Sums of squares for the gap of a 5-state chain with a matrix-product ground state

On an infinite chain with the states |0⟩, |1⟩, |2⟩, |3⟩, |4⟩, Ω has amplitudes ⋯A(s₁)A(s₂)⋯, where
A(0) = [[1,0,0], [0,1,0], [0,0,0]]
A(1) = [[1,0,1], [0,0,0], [1,0,−1]]
A(2) = [[1,0,−1], [0,−1,0], [1,0,−1]]
A(3) = [[0,1,0], [−1,0,1], [0,−1,0]]
A(4) = [[0,1,0], [1,0,1], [0,1,0]]
In H = Σhᵢ, each h projects 2 adjacent sites on the kernel of their density matrix in Ω. Bound the bulk gap Δ.

All bounds are rounded outwards (lower ones down, upper ones up). The percentage width comes from the printed bounds.

The entries of A(s₁)A(s₂) give the 2-site states that occur in Ω:
(1,1): |00⟩ + |01⟩ + |02⟩ + |10⟩ + 2|11⟩ + 2|12⟩ + |20⟩ − |33⟩ + |34⟩ − |43⟩ + |44⟩
(1,2): |03⟩ + |04⟩ + 2|14⟩ + 2|23⟩ + |30⟩ − |32⟩ + |40⟩ − |42⟩
(1,3): |01⟩ − |02⟩ − 2|12⟩ + 2|21⟩ + |33⟩ + |34⟩ + |43⟩ + |44⟩
(2,1): −|03⟩ + |04⟩ + |23⟩ − |24⟩ − |30⟩ + |40⟩ + 2|41⟩ + 2|42⟩
(2,2): |00⟩ − |02⟩ − |20⟩ + |22⟩ − 2|33⟩ + 2|44⟩
(2,3): |03⟩ + |04⟩ − |23⟩ − |24⟩ − 2|31⟩ − 2|42⟩
(3,1): |10⟩ + |20⟩ + |33⟩ − |34⟩ − |43⟩ + |44⟩
(3,2): 2|13⟩ + 2|23⟩ − |30⟩ + |32⟩ + |40⟩ − |42⟩
(3,3): 2|11⟩ + 2|21⟩ − |33⟩ − |34⟩ + |43⟩ + |44⟩
They span 9 of 25 dimensions. Products of length 2 span all 3×3 matrices and 3 sites have exactly 9 zero-energy states. So on any longer stretch those differ only by their end indices, and Ω is the infinite chain's only one. The range of h, split into the parts P that it does not mix, is the orthogonal complement, spanned by these vectors:
P₁: |10⟩ − |20⟩ − |22⟩; |11⟩ − |12⟩ − |21⟩; |10⟩ − |11⟩ + |20⟩ − |22⟩ − |33⟩ + |43⟩; |10⟩ + |12⟩ − |20⟩ + |22⟩ + |33⟩ + |43⟩; |10⟩ − |12⟩ + |20⟩ + |22⟩ − |33⟩ − |44⟩; 2|01⟩ − |21⟩ − |34⟩ + |43⟩; 2|02⟩ − |11⟩ + |43⟩ + |44⟩; 2|00⟩ − |01⟩ + |02⟩ − |12⟩ − |22⟩
P₂: |03⟩ − |04⟩ + |41⟩; |14⟩ − |30⟩ − |40⟩; |03⟩ + |04⟩ − |14⟩ + |31⟩; |13⟩ + |30⟩ − |40⟩ + |41⟩; |13⟩ + |14⟩ − |23⟩ − |24⟩ + |31⟩; |13⟩ + |14⟩ − |23⟩ + |24⟩ + |41⟩; |13⟩ − |31⟩ − |32⟩ − |41⟩ + |42⟩; |14⟩ − |31⟩ + |32⟩ − |41⟩ + |42⟩

The transfer map E(X) = ΣA(s)XA(s)ᵀ is [[3,0,2,0,2], [2,−2,0,0,0], [2,0,2,0,2], [2,0,0,−2,0], [2,−2,2,−2,2]] on X₁₁,X₁₃,X₂₂,X₃₁,X₃₃ and [[0,0,2,1], [0,0,1,2], [2,−1,1,0], [−1,2,0,1]] on X₁₂,X₂₁,X₂₃,X₃₂. From (x + 2)x(x − 6)(x² + x − 4)(x² − x − 3)² = 0 its top eigenvalue is λ = 6, with left eigenvector L = [[4,0,−1], [0,4,0], [−1,0,4]] and right R = [[12,0,3], [0,10,0], [3,0,8]]. The next in modulus is −2.56, so the correlation length is 1.17.

One site has density matrix [[88,51,−13,0,0], [51,152,54,0,0], [−13,54,124,0,0], [0,0,0,156,−16], [0,0,0,−16,164]]/684. A single mode Σₓe^(ikx)(Oₓ − ⟨O⟩)Ω is orthogonal to Ω, so Δ is at most its energy f/S, where f and S are the Fourier sums over all x of ⟨O₀†HOₓ⟩ and of the connected Cₓ = ⟨O₀†Oₓ⟩. Cₓ and S come from unrounded values. The 9 best distinct bounds from the |s⟩⟨t|, with k the best multiple of π/2 or π/3 for each O:
O | ⟨O⟩ | C₀, C₁, C₂ | f | k | S | Δ ≤
|1⟩⟨0| | 17/228 | 711/5776, 0.00541, 0.00601 | 0.143 + 0.00134 cos k | 0 | 0.147 | 0.982
|1⟩⟨2| | 3/38 | 0.175, −0.0209, 0.00839 | 0.219 − 0.0133 cos k | π | 544/2223 | 0.950
|2⟩⟨1| | 3/38 | 0.216, −0.0209, 0.00839 | 0.2863 + 0.007981 cos k | π | 635/2223 | 0.975
|2⟩⟨2| | 31/171 | 0.148, −0.0231, 0.00628 | 0.186 + 0.000605 cos k | π | 337/1539 | 0.847
|3⟩⟨0| | 0 | 22/171, 43/2052, 73/12312 | 0.1244 + 0.008732 cos k | 0 | 98/513 | 0.697
|4⟩⟨0| | 0 | 22/171, 5/228, 65/12312 | 0.129 + 0.00573 cos k | 0 | 884/4617 | 0.704
|4⟩⟨1| | 0 | 2/9, 0, 1/513 | 0.2211 + 0.002042 cos k | π | 502/2223 | 0.971
|4⟩⟨2| | 0 | 31/171, −4/513, 7/2052 | 0.193 − 0.0127 cos k | π | 0.204 | 1.01
|4⟩⟨4| | 41/171 | 0.182, 0.0195, −98/9747 | 0.1962 + 0.01876 cos k | π/2 | 0.1996 | 0.983
Optimizing a plane wave of one tensor B that replaces the A's on 1, 2, 3 sites (36, 180, 900 parameters, 4 s) gives Δ ≤ 0.153, 0.125, 0.123 at k = π.

Lower bounds. Let εₘ be the least nonzero level of m consecutive terms with open ends. Terms more than 1 apart commute, so their products are ≥ 0, and ‖h‖ ≤ 1. Squaring the block and adding its translates, as Knabe did, then gives Δ ≥ (mεₘ − 1)/(m − 1), which no length below makes positive. More flexibly, a semidefinite program makes Σᵢⱼhᵢhⱼ/(m − |i − j|) − γΣhᵢ/m + Y⊗1 − 1⊗Y ≥ 0 on the block, where Y acts on the excited states of m − 1 terms, within each class of strings that they connect. Over all translates Y cancels and only distant products are missing, so H² ≥ γH and Δ ≥ γ.
m | largest matrix | εₘ ≥ | unknowns in Y | γ | seconds
2 | 63 | 0.0753 | 72 | fails (≈ −0.55) | 0.06
3 | 313 | 0.0849 | 3422 | 0.0740 | 11

What mattered at m = 3. Each version of that inequality is limited by a worst block state (uncertified), whose products at distance 0, 1, … add up to about the best γ, in units of its energy. With Y = 0 it has 42, 53, 5% of its energy on successive terms, whereas Y forces equal shares.
version | % of its energy in the leading parts of h | products by distance | γ
Y = 0 | P₂: 63, P₁: 37 | 1.000, −1.392, 0.084 | none
no products beyond distance 1 | P₂: 52, P₁: 48 | 1.000, −1.204 | none
full | P₂: 56, P₁: 44 | 1.0000, −1.0296, 0.1037 | 0.0740
The best trial state puts 43, 57% of its energy in P₁, P₂.

So 0.0740 ≤ Δ ≤ 0.123, a width of 40% of the upper bound. A ring of 6 sites has gap 0.125 (uncertified), but these bounds are for the infinite chain.